Replacing the long-range repulsion in a 12-dot piece of the triangular lattice by a short-range lower bound

The dots, with one orbital each, lie on a triangular grid:

 1   2   3   4   5
   6   7       8
 9  10  11
  12

The 19 nearest-neighbour bonds are 1–2–3–4–5, 6–7, 9–10–11, 1–6, 2–6, 2–7, 3–7, 4–8, 5–8, 6–9, 6–10, 7–10, 7–11, 9–12 and 10–12. The Hamiltonian is H = −t Σ hᵢⱼ + U Σ nᵢ↑nᵢ↓ + Σ Vᵢⱼnᵢnⱼ, where hᵢⱼ = Σσ (c†ᵢσ cⱼσ + h.c.) hops along a bond. Here t = 1 and U = 4, so energies are in units of t. The last sum has each pair of dots once. At r spacings apart, Vᵢⱼ is 1.6/r rounded to 0.01.

E₀ is the lowest energy of this finite extended Hubbard model with four electrons. How much of the repulsion can a short-range model keep, while staying below it as an operator?

Bounds are rounded outwards (lower ones down, upper ones up), and the uniform repulsion W is rounded down. Errors come from the printed numbers.

Up to one-body terms the repulsion is ½Σᵢⱼ Vᵢⱼnᵢnⱼ, with Vᵢᵢ = U. Some of its rows are:
dot 1: 4.00, 1.60, 0.80, 0.53, 0.40, 1.60, 0.92, 0.44, 0.92, 0.80, 0.60, 0.60
dot 2: 1.60, 4.00, 1.60, 0.80, 0.53, 1.60, 1.60, 0.60, 0.80, 0.92, 0.80, 0.60
dot 3: 0.80, 1.60, 4.00, 1.60, 0.80, 0.92, 1.60, 0.92, 0.60, 0.80, 0.92, 0.53
dot 4: 0.53, 0.80, 1.60, 4.00, 1.60, 0.60, 0.92, 1.60, 0.46, 0.60, 0.80, 0.44
dot 5: 0.40, 0.53, 0.80, 1.60, 4.00, 0.44, 0.60, 1.60, 0.37, 0.46, 0.60, 0.37
dot 6: 1.60, 1.60, 0.92, 0.60, 0.44, 4.00, 1.60, 0.53, 1.60, 1.60, 0.92, 0.92

Put xᵢ = nᵢ − ρᵢ, with ρ = (0.17, 0.35, 0.29, 0.44, 0.46, 0.38, 0.33, 0.38, 0.35, 0.42, 0.12, 0.31) rounded from the density of H's numerical ground state, so that Σxᵢ = 0; all eigenvalues below are on such neutral vectors. If V − W is positive semidefinite on them, dropping ½x·(V − W)x can only lower the energy. This is Onsager's argument, and it leaves the repulsion W and a one-body potential. The simpler model's ground state, tried in the full H, also gives an upper bound. A uniform on-site W can be as large as V's least eigenvalue, 1.787, whose charge pattern is (0.14, 0.21, −0.43, 0.28, −0.09, −0.58, 0.43, −0.03, 0.27, 0.14, −0.20, −0.14). With W = 1.78, the dropped term's mean in H's numerical ground state is spread over V's eigenvectors as follows.

eigenvalue v | ⟨x²⟩ along it | ½(v − 1.78)⟨x²⟩
1.787 | 0.3321 | 0.001
1.910 | 0.3521 | 0.023
1.943 | 0.3115 | 0.025
2.147 | 0.3162 | 0.058
2.356 | 0.3353 | 0.097
2.405 | 0.3591 | 0.112
2.681 | 0.2532 | 0.114
3.143 | 0.2189 | 0.149
3.953 | 0.1926 | 0.209
4.837 | 0.1501 | 0.229
6.397 | 0.0945 | 0.218

A small semidefinite program then chooses, for each of three ranges, a W that is positive semidefinite on neutral vectors and makes that mean nearly least, and V − W ⪰ 0 is checked exactly after rounding. The longest-ranged W is not shown. The table has each entry where some W isn't 0.

dot or pair | V | W on-site | W up to one bond
1 | 4.00 | 2.28 | 3.04
2 | 4.00 | 1.89 | 2.79
3 | 4.00 | 1.56 | 2.52
4 | 4.00 | 1.97 | 3.09
5 | 4.00 | 2.30 | 3.48
6 | 4.00 | 1.42 | 2.70
7 | 4.00 | 1.85 | 2.65
8 | 4.00 | 2.33 | 3.18
9 | 4.00 | 2.14 | 2.90
10 | 4.00 | 1.90 | 2.91
11 | 4.00 | 1.86 | 2.66
12 | 4.00 | 2.12 | 3.03
1–2 | 1.60 | 0 | 0.71
1–6 | 1.60 | 0 | 0.62
2–3 | 1.60 | 0 | 0.44
2–6 | 1.60 | 0 | 0.52
2–7 | 1.60 | 0 | 0.40
3–4 | 1.60 | 0 | 0.51
3–7 | 1.60 | 0 | 0.39
4–5 | 1.60 | 0 | 0.98
4–8 | 1.60 | 0 | 0.84
5–8 | 1.60 | 0 | 1.04
6–7 | 1.60 | 0 | 0.43
6–9 | 1.60 | 0 | 0.53
6–10 | 1.60 | 0 | 0.49
7–10 | 1.60 | 0 | 0.54
7–11 | 1.60 | 0 | 0.52
9–10 | 1.60 | 0 | 0.63
9–12 | 1.60 | 0 | 0.71
10–11 | 1.60 | 0 | 0.56
10–12 | 1.60 | 0 | 0.67

Each interacting model's energy is certified by Cholesky factorization in every spin sector, in about 1.9 s. The best determinant found, which breaks spin symmetry with |n↑ − n↓| up to 0.35, gives −5.727, which is 0.250 above the last row's upper bound. Errors are measured from that bound, as shares of this correlation energy.

W | largest eigenvalue of V − W | dropped term's mean in H's state | Σ⟨nᵢ↑nᵢ↓⟩ in the simpler model | E₀ ≥ | E₀ ≤ | lower bound's error
none (Hartree) | 6.40 | 3.831 | 0.37 | −10.095 | −5.546 | 1647%
uniform on-site | 4.62 | 1.235 | 0.24 | −7.301 | −5.871 | 530%
on-site | 4.34 | 0.970 | 0.23 | −7.018 | −5.892 | 416%
up to one bond | 1.62 | 0.274 | 0.19 | −6.259 | −5.970 | 113%
up to two bonds | 0.64 | 0.117 | 0.18 | −6.096 | −5.975 | 48%
all of V | 0.00 | 0.000 | 0.18 | −5.978 | −5.977 | –

Cutting V off in the fluctuations x, while keeping the one-body potential, isn't safe. Taking U alone or U and the bonds' Vᵢⱼ as W leaves least eigenvalues of −2.21 and −2.41 in V − W, and gives energies of about −4.067 and −5.742, both above E₀.